How low can the lattice energy of rigid-ion CaMg₂N₂ be, over all crystal structures?

Ions are modelled as classical hard spheres with central point charges: Ca²⁺ of radius 1 Å, Mg²⁺ of radius 0.7 Å and N³⁻ of radius 1.45 Å. Two ions that don't overlap have the energy Z_i Z_j/r, with r in Å, so the unit is e²/(4πε₀ Å), about 14.4 eV. The radii only define a model, which needn't reproduce a real compound. Bound E₀, the infimum of the Ewald energy per formula unit over all periodic arrangements with the composition CaMg₂N₂, at any density and with any cell.

Bounds are rounded outwards (lower ones down, upper ones up), and the separate crystals' energies up. Gaps come from the printed bounds, as does the final percentage saved, which is rounded up.

Onsager spreads each charge over its ion's surface. By Newton's theorem no pair energy changes, and the total with the self-energies Z²/(2R) is a nonnegative field energy. So E₀ ≥ −(4/1 + 8/0.7 + 18/1.45)/2 ≈ −(4 + 11.4286 + 12.4138)/2 ≥ −13.93. Shells of like sign may overlap, since that only lowers their repulsion. So the cations' shells can grow by δ if the anions' shrink by δ. The best δ solves 4/(1 + δ)² + 8/(0.7 + δ)² = 18/(1.45 − δ)², and δ = 0.23 gives E₀ ≥ −(4/1.23 + 8/0.93 + 18/1.22)/2 ≈ −(3.252 + 8.6022 + 14.7541)/2 ≥ −13.31.

The contact distances are Ca–Ca 2, Ca–Mg 1.7, Ca–N 2.45, Mg–Mg 1.4, Mg–N 2.15, N–N 2.9, and the radius ratios are 0.69 and 0.48. Each structure type (or its antitype) below has its free parameters tuned within a range and is shrunk until ions touch. Only the nearest shells are listed.
type | N around Ca | N around Mg | touching, to 0.5% | volume (Å³) | E, at most
La₂O₂S (c/a = 1.4) | 6 at 2.45, 12 at 4.39 | 4 at 2.15, 1 at 2.95 | Ca–N, Mg–N | 58.7 | −11.346
The first is P-3m1 with a = 3.645 and c/a = 1.4, N at (1/3, 2/3, 0.246), Mg at (1/3, 2/3, 0.668), Ca at (0, 0, 0). Separate crystals, (1/3) Ca₃N₂ (corundum type, −10.215 each) + (2/3) Mg₃N₂ (corundum type, −11.640 each), give −11.165.
The La₂O₂S type lies 1.964 above the better smearing bound. No shells overlap in it, so all of that is field energy.

More generally, replace each pair energy by a smooth h_ij(r) that is no larger beyond contact. If the matrix of Fourier transforms ĥ_ij(k) is positive semidefinite, the sum of h over all pairs and self-pairs is a sum of squares over k, so E₀ ≥ −[h_CaCa(0) + 2h_MgMg(0) + 2h_NN(0)]/2. A semidefinite program takes h_ij as a Gaussian-smoothed pair energy plus a polynomial in r² times a Gaussian, and interval arithmetic verifies it. Its dual is the relaxed optimum, a set of neighbour shells (uncertified, and counted only above 0.02 neighbours) that no crystal need have. Gaps are relative to the best lattice energy found.
method | N touching Ca | N touching Mg | h_CaCa(0), h_MgMg(0), h_NN(0) | lower bound | gap | seconds (per Gaussian width)
ionic radii | – | – | 4.000, 5.714, 6.207 | −13.93 | 23% | –
shifted radii | – | – | 3.252, 4.301, 7.377 | −13.31 | 17% | –
degree 3 | 5.24 | 7.35 | 2.9578, 3.7513, 6.9170 | −12.148 | 7.1% | 0.8
degree 7 | 5.01 | 6.72 | 2.878, 3.812, 6.667 | −11.918 | 5.0% | 0.8
degree 15 | 4.99 | 6.59 | 2.8784, 3.8033, 6.6495 | −11.892 | 4.8% | 1.8
degree 23 | 4.99 | 6.58 | 2.878, 3.803, 6.649 | −11.891 | 4.8% | 5.2
So −11.891 ≤ E₀ ≤ −11.346.

nearest shells | relaxed optimum | La₂O₂S type
Ca around Ca | 1.35 at 4.56, 9.69 at 5.43 | 6 at 3.65, 2 at 5.10
Mg around Ca | 7.03 at 2.83, 11.9 at 4.19 | 6 at 2.70, 6 at 4.01
N around Ca | 4.99 at 2.45, 13.3 at 4.50 | 6 at 2.45, 12 at 4.39
Mg around Mg | 6.9 at 2.44, 13.6 at 3.83 | 3 at 2.71, 6 at 3.65
N around Mg | 6.58 at 2.15, 17.8 at 4.11 | 4 at 2.15, 1 at 2.95
N around N | 11.4 at 3.13, 8.73 at 4.46 | 3 at 3.28, 3 at 3.34
Without the hard cores between like charges, the gap grows by less than a hundredth of itself.

So forming CaMg₂N₂ from the separate crystals above can save at most 6.6% of their lattice energy.